Bottom of the lowest band, from local energies, in a tetragonal lattice with space group P4̄n2

A particle in the infinite continuum has H = −∇² + V, where

V = 0.2 C₁ − 0.2 C₂ + 0.2 C₃
C₁ = cos x cos z + cos y cos z
C₂ = cos x sin z − cos y sin z
C₃ = sin 2x sin y − sin x sin 2y

The coordinates are the phases bᵢ·r of the cell's reciprocal basis, so ∇² = ∂x² + ∂y² + 0.75∂z², with energies in units of ħ²b₁²/2m. Reciprocal vectors G = (h, j, l) have integer entries, and |G|² = h² + j² + 0.75l². Bound the least energy E₀, which is measured from V's mean.

Bounds are rounded outwards (lower ones down, upper ones up). Percentages come from the printed numbers.

Term by term V ≥ −(0.2×2 + 0.2×2 + 0.2×2) = −1.2, and subdividing the cell proves V ≥ v = −0.566. To improve on E₀ ≥ −0.566, write H = (∇ + ∇S)†·(∇ + ∇S) + ε, with S real and periodic. Here ε = V + ∇²S − |∇S|² is the local energy of exp(−S). The first term is nonnegative and annihilates exp(−S), so min ε ≤ E₀ ≤ max ε (Barta).

Build S from C₁, C₂ and C₃. Each symmetrized wave C below has −∇²C = tC, so its coefficient in ∇Cᵢ·∇Cⱼ is that in CᵢCⱼ times (tᵢ + tⱼ − t)/2.

wave | t | size at most
C₁ | 1.75 | 2
C₂ | 1.75 | 2
C₃ | 5 | 2
C₄ = cos x cos y | 2 | 1
C₅ = sin x sin y sin z | 2.75 | 1
C₆ = cos 2z | 3 | 1
C₇ = cos 2x + cos 2y | 4 | 2
C₈ = cos x cos y cos 2z | 5 | 1
C₉ = cos 2x cos 2z + cos 2y cos 2z | 7 | 2
C₁₀ = cos 2x sin 2z − cos 2y sin 2z | 7 | 2
C₁₁ = sin 2x sin 2y sin z | 8.75 | 1
C₁₂ = cos 3x cos y + cos x cos 3y | 10 | 2
C₁₃ = sin 3x sin y cos z − sin x sin 3y cos z | 10.75 | 2
C₁₄ = sin 3x sin y sin z + sin x sin 3y sin z | 10.75 | 2
C₁₅ = cos 4x + cos 4y | 16 | 2
C₁₆ = cos 3x cos 3y | 18 | 1
C₁₇ = cos 4x cos 2y + cos 2x cos 4y | 20 | 2

C₁² = 1/2 + C₄ + (1/2) C₆ + (1/4) C₇ + C₈ + (1/4) C₉, so |∇C₁|² = 7/8 + (3/4) C₄ + (1/8) C₆ − (1/16) C₇ − (3/4) C₈ − (7/16) C₉
C₁C₂ = (1/4) C₁₀, so ∇C₁·∇C₂ = −(7/16) C₁₀
C₁C₃ = (1/2) C₁₃, so ∇C₁·∇C₃ = −C₁₃
C₂² = 1/2 − C₄ − (1/2) C₆ + (1/4) C₇ + C₈ − (1/4) C₉, so |∇C₂|² = 7/8 − (3/4) C₄ − (1/8) C₆ − (1/16) C₇ − (3/4) C₈ + (7/16) C₉
C₂C₃ = C₅ − C₁₁ + (1/2) C₁₄, so ∇C₂·∇C₃ = 2 C₅ + C₁₁ − C₁₄
C₃² = 1/2 − (1/2) C₄ − (1/4) C₇ + (1/2) C₁₂ − (1/4) C₁₅ − (1/2) C₁₆ + (1/4) C₁₇, so |∇C₃|² = 5/2 − 2 C₄ − (3/4) C₇ + (3/4) C₁₅ + 2 C₁₆ − (5/4) C₁₇

For S = s₁C₁ + s₂C₂ + s₃C₃, ε has mean −0.875 s₁² − 0.875 s₂² − 2.5 s₃², and its terms include C₁ times 0.2 − 1.75 s₁, C₂ times −0.2 − 1.75 s₂ and C₃ times 0.2 − 5 s₃.

The coefficients 4/35, −4/35 and 0.04 would make ∇²S cancel V. Tuned for a term-by-term estimate, S = 0.11 C₁ − 0.11 C₂ + 0.04 C₃ gives
ε = −0.025175 + 0.0075 C₁ − 0.0075 C₂ + 0.0032 C₄ + 0.0176 C₅ + 0.0027125 C₇ + 0.01815 C₈ − 0.0105875 C₁₀ + 0.0088 C₁₁ + 0.0088 C₁₃ − 0.0088 C₁₄ − 0.0012 C₁₅ − 0.0032 C₁₆ + 0.002 C₁₇.
The waves add up to at most 0.14915 in size, so E₀ ≥ −0.1744.

Tuned for the true minimum, S = 0.098 C₁ − 0.099 C₂ + 0.04 C₃ gives
ε = −0.020979375 + 0.0285 C₁ − 0.02675 C₂ + 0.00334775 C₄ + 0.01584 C₅ + 0.000024625 C₆ + 0.0024128125 C₇ + 0.01455375 C₈ − 0.0000861875 C₉ − 0.00848925 C₁₀ + 0.00792 C₁₁ + 0.00784 C₁₃ − 0.00792 C₁₄ − 0.0012 C₁₅ − 0.0032 C₁₆ + 0.002 C₁₇.
At (π/2, π/2, 3π/2), ε ≈ −0.0641, and subdivision proves −0.0672 ≤ ε ≤ 0.058 everywhere.

Since min ε is concave in S, it can be maximized numerically, and then proved by subdivision. The listed waves join S in order of their terms' sizes in the last ε above. The shortfall is measured from the upper end of −0.026645 ≤ E₀ ≤ −0.026644, which Ritz's method and a Schur complement give in 468 fully symmetric functions (the ground state is positive, so it has that symmetry).

waves in S | rounded coefficients of C₁, C₂, C₃ | E₀ ≥ | relative shortfall | time
C₁, C₂ and C₃ | 0.099, −0.099, 0.040 | −0.0671 | 152% | 85 ms
+ C₅, C₁₀ | 0.11, −0.11, 0.039 | −0.0448 | 68% | 0.5 s
+ C₈, C₁₃, C₁₄ | 0.11, −0.11, 0.039 | −0.0379 | 42% | 0.8 s
+ C₄, C₇, C₁₁, C₁₆, C₁₇ | 0.11, −0.11, 0.040 | −0.0308 | 16% | 1.4 s
+ C₆, C₉, C₁₂, C₁₅ | 0.11, −0.11, 0.040 | −0.0286 | 7.3% | 0.7 s
+ 17 more from the previous row's ε | 0.11, −0.11, 0.040 | −0.02719 | 2.0% | 1.0 s

Add one wave to C₁, C₂ and C₃ and optimize again, for six of the 14 others. C₅ with a rounded coefficient of 0.0085 gives E₀ ≥ −0.0513 (removing 39% of the shortfall) and C₁₄ with −0.00065 gives −0.0566 (26%). C₈, C₁₀, C₁₁ and C₁₃ each remove little or nothing.

Second-order perturbation theory gives −0.2²×(1/2)/1.75 − 0.2²×(1/2)/1.75 − 0.2²×(1/2)/5 ≈ −0.026857, which is provably too low, by about 0.80% of |E₀|.